Blume–Capel model on the double hcp lattice, with J₁, J₁′, J₁″, J₂ and D

The infinite double hcp lattice has sites (0,0,0), (0,0,2) of type A and (0,1,−1), (1,0,1) of type B, repeated with periods (1,1,0), (−1,2,0) and (0,0,4), with metric R² = x² + xy + y² + 2z². Each site has a spin S = 0 or ±1, and H = Σ J SᵢSⱼ + Σ D Sᵢ², counting each pair once, with couplings labelled by symmetry class.

class | R² | example | pairs per site
1 | 3 | (0,0,0) to (1,0,1), A–B | 3
1′ | 3 | (0,0,0) to (1,1,0), A–A | 3/2
1″ | 3 | (1,0,1) to (0,2,1), B–B | 3/2
2 | 6 | (0,0,0) to (0,2,1), A–B | 3

Bound the ground-state energy per site, E₀, for (J₁, J₁′, J₁″, J₂, D) = (12, 13, −10, −3, 24), (−3, 2, −3, 1, 7) and (−8, 6, −6, 3, −1).

With spatial averages Q = ⟨S²⟩ and C = ⟨SᵢSⱼ⟩, the energy per site is E = 3J₁C₁ + (3/2)J₁′C₁′ + (3/2)J₁″C₁″ + 3J₂C₂ + (1/2)DQ_A + (1/2)DQ_B. An inequality that holds in every state of a small cluster can be averaged over all the cluster's symmetry images. That makes it a linear constraint on these moments in any configuration, periodic or not. Below, a, b, c, … are the values on a cluster's sites, in order, and brackets give the classes of their pairs. Each step adds a constraint that the last optimum violates, and minimizes E again. The steps were picked from a wider search, with the final certificate known.

For (12, 13, −10, −3, 24), E = 12Q_A + 12Q_B + 36C₁ + (39/2)C₁′ − 15C₁″ − 9C₂. Term by term, E ≥ −159/2 at the moments (Q_A, Q_B, C₁, C₁′, C₁″, C₂) = (0, 0, −1, −1, 1, 1).
On the pair a (1,0,1), b (0,2,1) [types BB; in class 1″], the integer N = a−b has ⟨N⟩ = 0 and ⟨N²⟩ = 2Q_B − 2C₁″, so N(N−1) ≥ 0 gives L₁ = Q_B − C₁″ ≥ 0. It was −1 at the last optimum; now linear programming gives E ≥ −135/2 at (0, 1, −1, −1, 1, 1).
On (0,0,0), (1,0,1) [types AB; in class 1], a² + ab ≥ 0 in all 3² states, so L₂ = Q_A + C₁ ≥ 0. It was −1; now E ≥ −111/2 at (1, 1, −1, −1, 1, 1).
On the equilateral triangle a (0,0,0), b (1,1,0), c (1,0,1) [types AAB; ac, bc in class 1; ab in 1′], ab + ac + bc ≥ −1 in all 3³ states, so L₃ = 1 + 2C₁ + C₁′ ≥ 0. It was −2; now E ≥ −63/2 at (0, 1, 0, −1, 1, 1).
On (0,0,0), (1,0,1), (0,2,1) [types ABB; ab in 1; bc in 1″; ac in 2], b² + c² + ab − ac − 2bc ≥ 0 in all 3³ states, so L₄ = 2Q_B + C₁ − 2C₁″ − C₂ ≥ 0. It was −1; now E ≥ −24 at (0, 1, 0, −1, 1/2, 1).
On the sites of L₃, a² + b² + 2ab + ac + bc ≥ 0 in all 3³ states, so L₅ = Q_A + C₁ + C₁′ ≥ 0. It was −1; now E ≥ −51/4 at (1/2, 1, −1/2, 0, 1/4, 1).
On the sites of L₄, ab − ac − bc ≥ −1 in all 3³ states, so L₆ = 1 + C₁ − C₁″ − C₂ ≥ 0. It was −3/4; now E ≥ −21/2 at (1/2, 1/4, −1/2, 0, −1/2, 1).
On (0,0,0), (0,2,1) [types AB; in class 2], b² − ab ≥ 0 in all 3² states, so L₇ = Q_B − C₂ ≥ 0. It was −3/4, but (1/2, 1/2, −1/2, 0, 0, 1/2) still reaches −21/2.
On the regular tetrahedron a (2,−1,0), b (0,0,0), c (1,1,0), d (1,0,1) [types AAAB], add these lines, whose means follow the arrows:
  a² + b² + c² → 3Q_A
  2d² → 2Q_B
  3(ad + bd + cd) → 9C₁
  2(ab + ac + bc) → 6C₁′
Over 3⁴ states the least sum is 0, so L₈ = 3Q_A + 2Q_B + 9C₁ + 6C₁′ ≥ 0. It was −2; now E ≥ −8 at (1/3, 1, −1/3, 0, 1, −1/3).
The certificate is E + 8 = 6L₄ + (9/2)L₅ + 3L₆ + (5/2)L₈ + 5(1 − Q_B), in which no term is negative. From above, a search of periodic cells suggests S = −1 where 2x + 3z ≡ 0 mod 6; S = 0 for 2, 4; otherwise S = +1 (12-site cell). Per cell SᵢSⱼ sums to −12 over 36, 0 over 18, 18 over 18 and −12 over 36 pairs, which matches the optimum, so E₀ = −8.
Relative to the ordering energy (a uniformly random configuration’s energy minus this one’s), 16 + 8 = 24, the gap went 298%, 248%, 198%, 98%, 67%, 20%, 10%, 10%, 0, and dropping one constraint reopens it to 2.4% (L₄), 10% (L₅), 8.3% (L₆) or 10% (L₈). For general couplings the multipliers are (6J₁ − 6J₁′ + 6J₂ + D)/4 on L₂, (6J₂ − 3J₁″)/2 on L₄, (3J₁′ + D − 6J₁ − 6J₂)/2 on L₅, (3J₁″ − 12J₂)/2 on L₆, (6J₁ + 6J₂ − D)/12 on L₈ and (3J₁ − 9J₁″ + 21J₂ − 2D)/3 on (1 − Q_B). Varying J₁′ alone, the proof holds for 10 ≤ J₁′ ≤ 13. Below 10 the structure is beaten by S = 0 where 4x + 3z ≡ 0, 10 mod 12; S = −1 for 2, 4, 6, 8; otherwise S = +1 (12-site cell), with moments (2/3, 1, −2/3, 1/3, 1, −2/3).

For (−3, 2, −3, 1, 7), E = (7/2)Q_A + (7/2)Q_B − 9C₁ + 3C₁′ − (9/2)C₁″ + 3C₂. With L₁ to L₈, E ≥ −16 at (0, 1, 1, −1, 1, −1).
On the sites of L₂, a² − ab ≥ 0 in all 3² states, so L₉ = Q_A − C₁ ≥ 0. It was −1; now E ≥ −25/2 at (1, 1, 1, −1, 1, −1).
On the sites of L₄, a² + b² − 2ab + ac − bc ≥ 0 in all 3³ states, so L₁₀ = Q_A + Q_B − 2C₁ − C₁″ + C₂ ≥ 0. It was −2; now E ≥ −13/2 at (1, 1, 1, −1, 1, 1).
On the sites of L₃, a² + b² + 2ab − ac − bc ≥ 0 in all 3³ states, so L₁₁ = Q_A − C₁ + C₁′ ≥ 0. It was −1; now E ≥ −7/2 at (1, 1, 1, 0, 1, 1).
On the sites of L₃, a² + b² + 2c² + 2ab − 3ac − 3bc ≥ 0 in all 3³ states, so L₁₂ = Q_A + Q_B − 3C₁ + C₁′ ≥ 0. It was −1, but (1, 1, 1/2, −1/2, 1, 0) still reaches −7/2.
On the sites of L₄, −ab + ac − bc ≥ −1 in all 3³ states, so L₁₃ = 1 − C₁ − C₁″ + C₂ ≥ 0. It was −1/2; now E ≥ −107/44 at (19/22, 3/11, 3/22, −8/11, 3/11, −13/22).
On the sites of L₄, b² + c² − ab + ac − 2bc ≥ 0 in all 3³ states, so L₁₄ = 2Q_B − C₁ − 2C₁″ + C₂ ≥ 0. It was −8/11; now E ≥ −9/4 at (1/2, 1, 1/2, 0, 1, 1/2).
On the sites of L₈, add:
  a² + b² + c² → 3Q_A
  2d² → 2Q_B
  −3(ad + bd + cd) → −9C₁
  2(ab + ac + bc) → 6C₁′
Over 3⁴ states the least sum is 0, so L₁₅ = 3Q_A + 2Q_B − 9C₁ + 6C₁′ ≥ 0. It was −1; now E ≥ −11/6 at (1/3, 1, 1/3, 0, 1, 1/3).
The certificate is E + 11/6 = (11/12)L₁ + (7/4)L₁₀ + (1/2)L₁₁ + (5/4)L₁₃ + (5/12)L₁₅ + (7/12)(1 − C₁″). Take S = 0 where 4x + 3z ≡ 0, 2, 4, 10 mod 12; otherwise S = −1 (12-site cell). Per cell SᵢSⱼ sums to 12 over 36, 0 over 18, 18 over 18 and 12 over 36 pairs, which matches the optimum, so E₀ = −11/6.
Relative to the ordering energy, 14/3 + 11/6 = 13/2, the gap went 218%, 164%, 72%, 26%, 26%, 9.2%, 6.4%, 0, and dropping one constraint reopens it to 1.7% (L₁₁) or 6.4% (L₁₅). Dropping just L₁, L₁₀ or L₁₃ costs nothing. The simpler choice of S = +1 everywhere has moments (1, 1, 1, 1, 1, 1), so the certificate's nonzero terms are L₁₁ = 1 and L₁₅ = 2, and it lies (1/2)·1 + (5/12)·2 = 4/3 above the lower bound.

For (−8, 6, −6, 3, −1), E = −(1/2)Q_A − (1/2)Q_B − 24C₁ + 9C₁′ − 9C₁″ + 9C₂. With L₁ to L₁₅, E ≥ −56/3 at (1, 1, 7/9, 1/3, 1, 7/9).
On the sites of L₃, ab − ac − bc ≥ −1 in all 3³ states, so L₁₆ = 1 − 2C₁ + C₁′ ≥ 0. It was −2/9; now E ≥ −18 at (1, 1, 1/3, −1/3, 1, 1/3).
The certificate is E + 18 = 9L₁₃ + L₁₅ + 3L₁₆ + (7/2)(1 − Q_A) + (5/2)(1 − Q_B). Take S = −1 where x + y + z ≡ 0 mod 2; otherwise S = +1 (8-site cell). Per cell SᵢSⱼ sums to 8 over 24, −4 over 12, −4 over 12 and −24 over 24 pairs, and the moments are (1, 1, 1/3, −1/3, −1/3, −1), so E₀ = −18.
Relative to the ordering energy, −2/3 + 18 = 52/3, the gap went 3.8%, 0, and dropping one constraint reopens it to 35% (L₁₃), 4.9% (L₁₅) or 3.8% (L₁₆). The simpler choice of S = +1 everywhere has moments (1, 1, 1, 1, 1, 1), so the certificate's nonzero term is L₁₅ = 2, and it lies 2 above the lower bound.

The searches whose results were kept took 0.2 s, with candidate clusters and inequalities already listed.